Testing the largest local energy for a quadratic-plus-quartic potential in four dimensions

(a) A particle in four dimensions has H = −∇² + V with V = r⁴/2 + r²/2 (ħ²/2m = 1). E₀ is its lowest energy with angular momentum ℓ = 2. Writing ψ = r²Yf(r), with Y a spherical harmonic, makes f a radial function in 8 dimensions, with ∇²f = f″ + 7f′/r and weight r⁷. Let φ > 0 stand for f and have −φ′/φ = W, where W = 3r² − 3r/2. Prove or refute the claim E₀ ≤ sup Hφ/φ.
(b) As in (a), with V = r⁴/2 + 2r².
(c) As in (a), with V = r⁴/2 + 4r² and W = 4r² − 3r/2.

(a) The local energy is U = Hφ/φ = V + div W − W², where div W = W′ + 7W/r. Here
  div W = 27r − 12 and W² = 9r⁴ − 9r³ + 9r²/4
  U = −17r⁴/2 + 9r³ − 7r²/4 + 27r − 12
  16 − U = 17r⁴/2 − 9r³ + 7r²/4 − 27r + 28 = (r − 5/4)²(17r²/2 + 49r/4 + 4343/288) + (289/72)(r − 143/136)² ≥ 0
so sup U ≤ 16. As φ = e^(3r²/4 − r³) decays, its energy is an average of U, and the claim is true.

The other half of Barta's inequality, E₀ ≥ inf U, holds for any other W too, and needs no decay. With W = br² + a, U = (1/2 − b²)r⁴ + (1/2 − 2ab)r² + 9br − a² + 7a/r, and inf U is largest near a = 1.04 and b = 0.703. For W = 7r²/10 + 1,
  div W = 63r/10 + 7/r and W² = 49r⁴/100 + 7r²/5 + 1
  U = r⁴/100 − 9r²/10 + 63r/10 − 1 + 7/r
  r(U − 277/25) = r⁵/100 − 9r³/10 + 63r²/10 − 302r/25 + 7 = (r − 4/3)²[(r − 5)²(r/100 + 19/150) + 17r/100 + 38/325] + (6241/8775)(r − 101/79)² ≥ 0
so E₀ ≥ 277/25 = 11.08.

Upper bound. The state f = e^(−ar²/2) has ⟨rⁿ⁺²⟩/⟨rⁿ⟩ = (n + 8)/(2a), and kinetic energy 4a. So ⟨H⟩ = 4a + 10/a² + 2/a, which has a minimum near a = 1.81, and a = 2 gives E₀ ≤ 8 + 5/2 + 1 = 23/2 = 11.5.

So 11.08 ≤ E₀ ≤ 11.50, a gap of 3.7% of the height above the bottom of the well. Numerically (uncertified) E₀ ≈ 11.346. On the same scale the lower bound misses it by 2.3%, and the upper bounds 16.00 and 11.50 by 41% and 1.4%.

(b) Here
  div W = 27r − 12 and W² = 9r⁴ − 9r³ + 9r²/4
  U = −17r⁴/2 + 9r³ − r²/4 + 27r − 12
  37/2 − U = 17r⁴/2 − 9r³ + r²/4 − 27r + 61/2 = (r − 5/4)²(17r²/2 + 49r/4 + 3113/224) + (207/56)(r − 37/24)² ≥ 0
so sup U ≤ 37/2 = 18.5. As φ = e^(3r²/4 − r³) decays, its energy is an average of U, and the claim is true.

With W = br² + ar, U = (1/2 − b²)r⁴ − 2abr³ + (2 − a²)r² + 9br + 8a, and inf U is largest near a = 1.78 and b = 0.181. For W = r²/6 + 9r/5,
  div W = 3r/2 + 72/5 and W² = r⁴/36 + 3r³/5 + 81r²/25
  U = 17r⁴/36 − 3r³/5 − 31r²/25 + 3r/2 + 72/5
  U − 71/5 = 17r⁴/36 − 3r³/5 − 31r²/25 + 3r/2 + 1/5 = (r − 3/2)²(17r²/36 + 49r/60 + 131/3280) + (441/4100)(r − 85/84)² ≥ 0
so E₀ ≥ 71/5 = 14.2.

Upper bound. The state f = e^(−ar²/2) has ⟨rⁿ⁺²⟩/⟨rⁿ⟩ = (n + 8)/(2a), and kinetic energy 4a. So ⟨H⟩ = 4a + 10/a² + 8/a, which has a minimum near a = 2.09, and a = 2 gives E₀ ≤ 8 + 5/2 + 4 = 29/2 = 14.5.

So 14.20 ≤ E₀ ≤ 14.50, a gap of 2.1% of the height above the bottom of the well. Numerically (uncertified) E₀ ≈ 14.451. On the same scale the lower bound misses it by 1.7%, and the upper bounds 18.50 and 14.50 by 28% and 0.34%.

(c) Here
  div W = 36r − 12 and W² = 16r⁴ − 12r³ + 9r²/4
  U = −31r⁴/2 + 12r³ + 7r²/4 + 36r − 12
  23 − U = 31r⁴/2 − 12r³ − 7r²/4 − 36r + 35 = (31/2)(r² − 12r/31 − 4/5)² + (228/11)(r − 11/10)² + r²/6820 ≥ 0
so sup U ≤ 23. As φ = e^(3r²/4 − 4r³/3) decays, its energy is an average of U, and the claim is true.

With W = br² + ar, U = (1/2 − b²)r⁴ − 2abr³ + (4 − a²)r² + 9br + 8a, and inf U is largest near a = 2.23 and b = 0.141. For W = r²/8 + 9r/4,
  div W = 9r/8 + 18 and W² = r⁴/64 + 9r³/16 + 81r²/16
  U = 31r⁴/64 − 9r³/16 − 17r²/16 + 9r/8 + 18
  U − 89/5 = 31r⁴/64 − 9r³/16 − 17r²/16 + 9r/8 + 1/5 = r(r − 11/8)²(31r/64 + 197/256) + (565/4096)(r − 6/5)² + 19r/16384 + 7/5120 ≥ 0
so E₀ ≥ 89/5 = 17.8.

Upper bound. The state f = e^(−ar²/2) has ⟨rⁿ⁺²⟩/⟨rⁿ⟩ = (n + 8)/(2a), and kinetic energy 4a. So ⟨H⟩ = 4a + 10/a² + 16/a, which has a minimum near a = 2.46, and a = 5/2 gives E₀ ≤ 10 + 8/5 + 32/5 = 18.

So 17.800 ≤ E₀ ≤ 18.000, a gap of 1.1% of the height above the bottom of the well. Numerically (uncertified) E₀ ≈ 17.9840. On the same scale the lower bound misses it by 1.0%, and the upper bounds 23.000 and 18.000 by 28% and 0.089%.